Lower bounds from spin-reflection positivity for a C₁₂H₁₀ hydrocarbon with two hexagons in the Pariser–Parr–Pople model

The molecule is C₁₂H₁₀, with the SMILES C=C1C=CC2=CC=CC=C2C1=C. Its 12 carbons, numbered in that order, have one π orbital each, and the 13 bonds are 1–2–…–12, 2–11 and 5–10. The Hamiltonian is H = −Σ tᵢⱼhᵢⱼ + U Σ nᵢ↑nᵢ↓ + Σ Vᵢⱼ(nᵢ − 1)(nⱼ − 1), where hᵢⱼ = Σσ (c†ᵢσ cⱼσ + h.c.) hops along a bond. The hopping tᵢⱼ is 2.6 eV on 1–2, 3–4 and 11–12, 2.2 eV on 2–3, 2–11, 4–5 and 10–11, and 2.4 eV on the other bonds, with U = 11.26 eV. The geometry is idealized as flat, with bonds of 1.4 Å, regular rings and radial bonds from the rings. The last sum has each pair of atoms once. At r Å apart, Vᵢⱼ is Ohno's form U/√(1 + (Ur/14.4)²) rounded to 0.01 eV, which at the shortest distances gives 7.59 eV at 1.40 Å, 5.25 eV at 2.425 Å and 4.68 eV at 2.80 Å.

E(M) is the lowest energy of this finite lattice model with 12 π electrons and Sᶻ = M, that is, with total spin at least M. We certify these energies and the spin gap.

Bounds are rounded outwards (lower ones down, upper ones up), unless marked ≈. Differences and percentages come from the printed numbers, and errors marked < are rounded up.

Atoms 1, 3, 5, 7, 9 and 11 form one sublattice, against six in the other, and we start from half the difference, M = 0. Exchange particles and holes for the down spins, with a sign on one sublattice. A state becomes a 924×924 matrix W, indexed by the occupations a of six up electrons and b of six down holes. H acts as L(W) = TW + WT + D∘W, where T is the spinless hopping, ∘ multiplies entries, and D(a, b) = ½Σᵢⱼ Vᵢⱼ(aᵢ − bᵢ)(aⱼ − bⱼ) with Vᵢᵢ = 11.26 eV. Moving one electron from atom 1 to 2 costs D = 11.26 − 7.59 = 3.67 eV. The matrix V has no eigenvalue below 1.56 eV, so the cross term −a·Vb is minus a Gram matrix.

Replacing a Hermitian W by |W| can't raise that term and changes no other, so some lowest state has W₀ ⪰ 0 (Lieb). If W ≻ 0 and L(W) ⪰ eW, then E(0) tr(W₀W) = tr(W₀L(W)) ≥ e tr(W₀W). This matrix form of Barta's bound needs only 924×924 factorizations for 853,776 amplitudes. The Hückel levels are ±5.607, ±4.295, ±3.403, ±2.742, ±2.015 and ±1.073 eV. W = 1 has L(W) = 2T, so the lowest six give e ≈ 2×(−19.135) = −38.270 eV. The best determinant found gives −26.04747 eV and a converged Lanczos vector −27.83473 eV. Errors below are measured from the latter, as shares of the correlation energy between the two, 1.78726 eV.

The matrix exp(−βT) is a projected spin-density-wave state, and multiplying its entries by exp(−gD), a Jastrow factor, keeps it positive (β and g are in 1/eV). With tr W² = 1 and δ = 10⁻⁷ added to the diagonal, the largest e and the Rayleigh quotient bracket E(0) (a dash is below −100):

β | g = 0 | g = 0.02 | g = 0.05 | g = 0.07 | g = 0.1
0.3 | [−39, −24.7] | [−30.6, −24.4] | [−29.7, −23.7] | [−30.0, −23.0] | [−30.6, −22.0]
0.5 | [–, −26.4] | [−76, −26.7] | [−31.3, −26.86] | [−28.78, −26.6] | [−29.6, −26.1]
0.7 | [–, −26.4] | [–, −27.05] | [−46, −27.50] | [−30.6, −27.56] | [−29.9, −27.35]
1.5 | [–, −25.9] | [–, −26.7] | [−80, −27.43] | [−64, −27.65] | [−50, −27.68]
3 | [–, −25.9] | [–, −26.6] | [–, −27.37] | [–, −27.61] | [–, −27.65]
10 | [–, −25.8] | [–, −26.6] | [–, −27.37] | [–, −27.61] | [–, −27.65]

The best lower bound here, at β = 0.5 and g = 0.07, errs by 53%, and the best upper bound, at β = 1.5 and g = 0.1, by 8.7%. The latter state's own lower bound is worse than that of W = 1. Lanczos vectors grown from W = 1 needn't be positive, so δ is tuned for their lower bounds.

steps | least eigenvalue of W | δ | E(0) ≥ | error | E(0) ≤ | error
4 | −0.04 | 0.1 | −32.98 | 288% | −21.046 | 380%
8 | −0.01 | 0.1 | −29.22 | 78% | −27.113 | 40%
12 | −0.002 | 0.03 | −30.36 | 141% | −27.807 | 1.6%
16 | −3×10⁻⁴ | 0.003 | −29.88 | 114% | −27.8336 | 0.063%
24 | −2×10⁻⁵ | 10⁻⁴ | −27.95 | 6.4% | −27.83473 | <0.0006%
32 | −2×10⁻⁶ | 10⁻⁵ | −27.846 | 0.63% | −27.83473 | <0.0006%

After 83 Lanczos steps, W's eigenvalues begin 0.928, 0.207, 0.151, 0.135 and 0.105, and eight of the 924 are below 10⁻⁷. With δ = 10⁻⁹ it proves −27.83474 ≤ E(0) ≤ −27.83473 eV, in 7.4 s. Other sectors go the same way.

M | size of W | free electrons | E(M) ≥ | E(M) ≤ | E(M) − E(M − 1)
0 | 924 | −38.270 | −27.8348 | −27.8347 | –
1 | 792 | −36.124 | −25.9656 | −25.9655 | [1.8691, 1.8693]
2 | 495 | −32.094 | −22.7846 | −22.7845 | [3.1809, 3.1811]
3 | 220 | −26.610 | −18.4303 | −18.4302 | [4.3542, 4.3544]
4 | 66 | −19.804 | −13.4602 | −13.4601 | [4.9700, 4.9702]
5 | 12 | −11.214 | −7.4161 | −7.4160 | [6.0440, 6.0442]
6 | 1 | 0.000 | 0.0000 | 0.0000 | [7.4160, 7.4161]

So the ground state is a singlet, and the lowest state of higher spin is 1.8691 to 1.8693 eV above it, against 2.146 eV for free electrons.